N-representability conditions beyond T1 and T2: 8 electrons in 6 orbitals of cyanamide with its N1–C–N3 angle at 100°

Cyanamide (CH₂N₂, SMILES NC#N, with its heavy atoms numbered from the left), with its N1–C–N3 angle set to 100°. Its heavy atoms lie in the xy plane. Bond lengths in Å: C–N3 1.15. We keep 8 electrons in 6 atom-centred combinations of RHF/6-31G orbitals, and freeze the other 14. They are 1 = sp(N3), 2 = sp(N1), 3 = sp(C), 4 = p(N3), 5 = pz(C), 6 = pz(N3).

H = Σ h_pq E_pq + ½ Σ (pq|rs)(E_pq E_rs − δ_qr E_ps), where E_pq = a_p†a_q + b_p†b_q, and a and b annihilate up and down electrons. Our bounds are for this finite model, defined by these rounded integrals, with h_pq = h_qp, (pq|rs) = (qp|rs) = (rs|pq) and all others zero. Repulsion integrals under 2 were replaced by their mean field. All energies are in millihartree.
h11 = −3656, h22 = −2827, h33 = −2935, h44 = −3565, h55 = −2970, h66 = −3546, h12 = −2, h13 = 29, h14 = −72, h23 = 94, h24 = −30, h34 = 103, h56 = −153
(11|11) = 779, (11|22) = 252, (11|33) = 289, (11|44) = 659, (11|55) = 319, (11|66) = 665, (22|22) = 700, (22|33) = 285, (22|44) = 304, (22|55) = 331, (22|66) = 276, (33|33) = 689, (33|44) = 339, (33|55) = 571, (33|66) = 329, (44|44) = 732, (44|55) = 373, (44|66) = 660, (55|55) = 642, (55|66) = 371, (66|66) = 739
(13|13) = 2, (14|14) = 92, (15|15) = 4, (16|16) = 93, (23|23) = 2, (24|24) = 3, (25|25) = 2, (34|34) = 4, (35|35) = 65, (36|36) = 3, (45|45) = 3, (46|46) = 38, (56|56) = 5
(11|12) = 5, (11|13) = −4, (11|14) = −2, (11|24) = −13, (11|34) = 10, (11|56) = −18, (22|12) = −10, (22|13) = 5, (22|14) = 29, (22|23) = −14, (22|56) = −4, (33|12) = −2, (33|13) = −2, (33|14) = −6, (33|23) = 4, (33|34) = 15, (33|56) = −11, (44|12) = 3, (44|13) = −4, (44|14) = 14, (44|24) = −14, (44|34) = 4, (44|56) = −12, (55|12) = −2, (55|14) = 3, (55|23) = −2, (55|34) = 6, (55|56) = −7, (66|12) = 2, (66|13) = −6, (66|14) = 3, (66|23) = 2, (66|24) = −13, (66|34) = 5, (66|56) = −12
(12|14) = −3, (13|14) = 6, (14|23) = −2, (14|34) = −7, (15|16) = −9, (15|35) = −7, (15|36) = 2, (15|45) = 2, (16|26) = −2, (16|35) = 7, (16|36) = −8, (16|45) = −2, (16|46) = 6, (34|56) = −2, (35|36) = −6, (35|45) = −6, (35|46) = −2

We want a narrow window on the energy E of the lowest singlet. What should we reach for if even the three-index conditions T1 and T2 aren't enough? The variational 2-RDM (two-electron reduced density matrix) lower bound, or bootstrap, is a semidefinite program. Its unknowns are the one- and two-body moments (expectation values), and it minimizes ⟨H⟩ under conditions that the true state meets. The moments that it finds, the minimizer, need not be those of any state. They can be taken real, and averaged over spin rotations and the changes of orbitals' signs that leave H unchanged. We start with the sum rules ⟨N⟩ = 8, ⟨E_pq N⟩ = 8⟨E_pq⟩ and ⟨S²⟩ = 0, and with ⟨O†O⟩ ≥ 0 for every O that removes two electrons (the P condition), adds two (Q) or moves one (G). Once we have added the three-index conditions, we set a target for the gap. At each step we try several further conditions, and keep the cheapest that meets the target, or else the cheapest that gains at least nine tenths as much as the best.

For orbital 1, say, α1 = a1†a1, β1 = b1†b1, α1′ = 1 − α1, n1 = E11, m1 = 2 − n1, q1 = n1 − 1, S1 is its spin, and z1 and s1 project on zero and single occupation. A configuration lists the number of electrons in each orbital. The upper bound comes from a trial state, here the lowest singlet eigenvector, at −15358.292. Its main configurations, with their weights rounded down, are 221111 38.8%, 222011 19.2%, 222002 15.7%, 221102 10.5%, 221120 8.9%, 220211 2.0%. Numbers are computed in floating point unless they are called proved. Proved bounds are rounded outwards. Unproved energies and gains can be off by 1 in their last digit, as we round them so that they add up. Working uses the printed numbers, an expectation value given without working uses the unrounded moments, and a 0 may be a small number rounded.

P, Q and G give −15364.490, which leaves a gap of 6.198. We show a few of the moments, rounded, in units of 10⁻⁴. We mostly pick ones that differ a lot from the trial state's, or that a test below depends on.
moment | meaning | trial state | minimizer
s5 | pz(C) singly occupied | 6072 | 6185
q4q5 | excess electrons in p(N3) times excess electrons in pz(C) | 1452 | 1572
S3·S6 | spin correlation of sp(C) and pz(N3) | −475 | −552
S4·S5 | spin correlation of p(N3) and pz(C) | −470 | −553
E41² | a pair from sp(N3) to p(N3) | −785 | −882
E61² | a pair from sp(N3) to pz(N3) | −201 | −282
E53E63 | electrons from sp(C) to pz(C) and from sp(C) to pz(N3) | 205 | 331
Against the trial state, the minimizer changes the terms of H that move no electrons by −10.81. Among the others, it saves most on moving a pair from sp(N3) to p(N3) (−0.89), then a pair from sp(N3) to pz(N3) (−0.76), then a pair from sp(C) to pz(C) (−0.29).

Erdahl's T1 condition is ⟨O†O + OO†⟩ ≥ 0 for any sum O of products of three annihilators. The three-body terms cancel. T2 is like T1, but for products of a creator followed by two annihilators. The negative eigenvalues of the whole T1 matrix, over spin orbitals, add up to −930 in those units, with most weight on products of the orbitals 336 (11%), 445 (10%), 556 (8%) and 455 (8%). Those of T2 add up to −6459, led by 4†36 (6%), 3†45 (5%), 6†45 (4%) and 4†56 (4%).

To find the numbered tests, we scan thousands of simple inequalities at the minimizer, and pick a few that it breaks, favouring short ones with a large estimated gain.

(1) This tests the amplitude for moving two electrons from sp(C) to pz(C) and pz(N3) with the T1 operators u = a5b5a6, v = a3b3a5 and w = a1b1a5, writing (u,v) for ⟨u†v + vu†⟩.
(u,u) = ⟨α5β5α6 + α5′β5′α6′⟩ = ⟨½ − ½ s5 + ½ q5q6⟩ = 5000 − ½(6185) + ½(−3795) = 10
(v,v) = ⟨α3β3α5 + α3′β3′α5′⟩ = ⟨½ − ½ s3 + ½ q3q5⟩ = 5000 − ½(6013) + ½(−1604) = 1191.5
(w,w) = ⟨α1β1α5 + α1′β1′α5′⟩ = ⟨½ − ½ m1 + ½ q5 + z1 − ½ m1q5⟩ = 5000 − ½(163) + ½(−1419) + 74 − ½(−5) = 4285.5
(u,v) = ⟨−a6†b5†b3a3⟩ = ⟨−½ E53E63⟩ = −½(331) = −165.5
(u,w) = ⟨−a6†b5†b1a1⟩ = ⟨−½ E51E61⟩ = −½(457) = −228.5
(v,w) = ⟨a3†b3†b1a1⟩ = ⟨½ E31²⟩ = ½(−230) = −115
For O = 17u + 2v + w, (O,O) = 289(10) + 4(1191.5) + 4285.5 + 68(−165.5) + 34(−228.5) + 4(−115) = −7541.5, which is impossible. The trial state gives 6396.

(2) An odd number of electrons in p(N3), pz(C) and pz(N3) leaves a net spin. With Y = q4 − q5 − q6 and T = S4 + S5 + S6, Y + 2Tz is odd, so its square is at least 1, and averaging over rotations gives 3Y² + 4T² ≥ 3.
⟨Y²⟩ = ⟨3 − s4 − s5 − s6 − 2 q4q5 − 2 q4q6 + 2 q5q6⟩ = 30000 − 5976 − 6185 − 6171 − 2(1572) − 2(−1515) + 2(−3795) = 3964
⟨T²⟩ = ⟨¾ s4 + ¾ s5 + ¾ s6 + 2 S4·S5 + 2 S4·S6 + 2 S5·S6⟩ = ¾(5976) + ¾(6185) + ¾(6171) + 2(−553) + 2(474) + 2(−4560) = 4471
⟨3Y² + 4T² − 3⟩ = 3(3964) + 4(4471) − 30000 = −224, which is impossible. The trial state gives 748.

T2′ extends T2 by letting each of its two squares add its own single annihilators, on any of the same orbitals, to O.
Adding all of T1, which costs 2695, leaves 2.956. Adding all of T2′ as well, which costs 30201, leaves 0.637.

Step 1. Together they give −15358.929, which leaves a gap of 0.637. We set a target of 0.03.
moment | meaning | trial state | minimizer
q5 | excess electrons in pz(C) | −1454 | −1427
q6 | excess electrons in pz(N3) | 1502 | 1472
s6 | pz(N3) singly occupied | 6072 | 6101
E32 | an electron from sp(N1) to sp(C) | 182 | 178
E41² | a pair from sp(N3) to p(N3) | −785 | −790
Against the trial state, the minimizer changes the terms of H that move no electrons by −1.49. Among the others, it saves most on moving an electron from sp(N1) to sp(C) (−0.07), then a pair from sp(N3) to p(N3) (−0.04), then a pair from sp(N3) to pz(N3) (−0.03).

We can ask that a few orbitals have a positive reduced density matrix, with only the electron numbers and spins that the other orbitals can complete. Its higher moments are new unknowns, shared with any other condition on those orbitals.
A condition's cost is its number of Lagrange multipliers: one for an equation or inequality, and r(r + 1)/2 for each spin block with r rows, which makes 2034 for P, Q and G. Its least eigenvalue is that of its matrix at the current minimizer, in the moments' units, with a row for each distinct product of operators. Its gain is the rise in the bound when we add it and solve again. A density matrix has a row for each allowed state. Higher moments are chosen to make the least eigenvalue as large as possible, even where kept conditions share them.
To search for good orbitals for a type and size of condition, we find its least eigenvalue on up to 20 sets, and try those where it is lowest.
condition | cost | least eigenvalue | gain
density matrix of {3,5,6} | 91 | −0.49 | 0.097
density matrix of {2,3,4,5} | 507 | −0.31 | 0.160
density matrix of {2,3,5,6} | 507 | −0.41 | 0.332
density matrix of {3,4,5,6} | 507 | −0.60 | 0.361
density matrices of all triples | 1820 | −0.54 | 0.141
We keep the density matrix of {3,4,5,6}, and the gap falls to 0.276.

Step 2.
moment | meaning | trial state | minimizer
q4 | excess electrons in p(N3) | −3239 | −3221
q5 | excess electrons in pz(C) | −1454 | −1440
q6 | excess electrons in pz(N3) | 1502 | 1489
E31 | an electron from sp(N3) to sp(C) | −166 | −178
E32 | an electron from sp(N1) to sp(C) | 182 | 138

The Brillouin conditions are ⟨[H, E_pq]⟩ = 0, which holds in any eigenstate.
condition | cost | least eigenvalue | gain
Brillouin conditions | 15 | – | 0.030
density matrix of {2,4,5} | 91 | 0 | 0.000
density matrix of {1,3,4,5} | 507 | −0.04 | 0.030
density matrix of {2,3,4,5} | 507 | −0.13 | 0.143
density matrix of {2,3,5,6} | 507 | −0.11 | 0.138
We keep the density matrix of {2,3,4,5}, and the gap falls to 0.133.

Step 3. The unit is now 10⁻⁵.
moment | meaning | trial state | minimizer
S1·S5 | spin correlation of sp(N3) and pz(C) | −7 | −18
S3·S6 | spin correlation of sp(C) and pz(N3) | −4750 | −4702
S4·S5 | spin correlation of p(N3) and pz(C) | −4699 | −4646
E31 | an electron from sp(N3) to sp(C) | −1664 | −1775
E32 | an electron from sp(N1) to sp(C) | 1820 | 1716

condition | cost | least eigenvalue | gain
density matrix of {1,2,4} | 91 | 0.01 | 0.000
density matrix of {1,3,4,5} | 507 | −0.39 | 0.035
density matrix of {1,3,4,6} | 507 | −0.38 | 0.038
density matrix of {2,3,5,6} | 507 | −0.41 | 0.058
We keep the density matrix of {2,3,5,6}, and the gap falls to 0.075.

Step 4.
moment | meaning | trial state | minimizer
S3·S6 | spin correlation of sp(C) and pz(N3) | −4750 | −4731
S4·S5 | spin correlation of p(N3) and pz(C) | −4699 | −4677
S4·S6 | spin correlation of p(N3) and pz(N3) | 4023 | 4005
E31 | an electron from sp(N3) to sp(C) | −1664 | −1726
E41 | an electron from sp(N3) to p(N3) | −2970 | −2947
Against the trial state, the minimizer changes the terms of H that move no electrons by −0.024. Among the others, it saves most on moving an electron from sp(N3) to sp(C) (−0.071), then an electron from sp(N3) to p(N3) (−0.024).

condition | cost | least eigenvalue | gain
density matrix of {1,2,4} | 91 | 0.01 | 0.000
density matrix of {1,3,4,5} | 507 | −0.36 | 0.024
density matrix of {1,3,4,6} | 507 | −0.42 | 0.030
density matrix of {1,4,5,6} | 507 | −0.25 | 0.020
We keep the density matrix of {1,3,4,6}, and the gap falls to 0.045.

We stop here, at our limit of four steps.

These four additions cost 2028, and fall short of the target. Leaving out each addition in turn would lose 0.075, 0.056, 0.050 and 0.030. With our additions but without T2′, the gap would be 0.177.

For the conditions that we kept, the Lagrange multipliers write H as a constant plus terms with nonnegative expectation values (a sum-of-squares certificate, too long to print). Rounding them and the trial state, checking in exact arithmetic and rounding the result outwards proves −15358.338 ≤ E ≤ −15358.292.
Evaluating the certificate in the trial state shows where the remaining gap is, rounded so as to add up: 0.016 in all of T2′, 0.006 in the density matrix of {3,4,5,6}, 0.004 in the density matrix of {2,3,4,5}, 0.014 in the density matrix of {2,3,5,6} and 0.005 in the density matrix of {1,3,4,6}. The other conditions have under 0.001 each.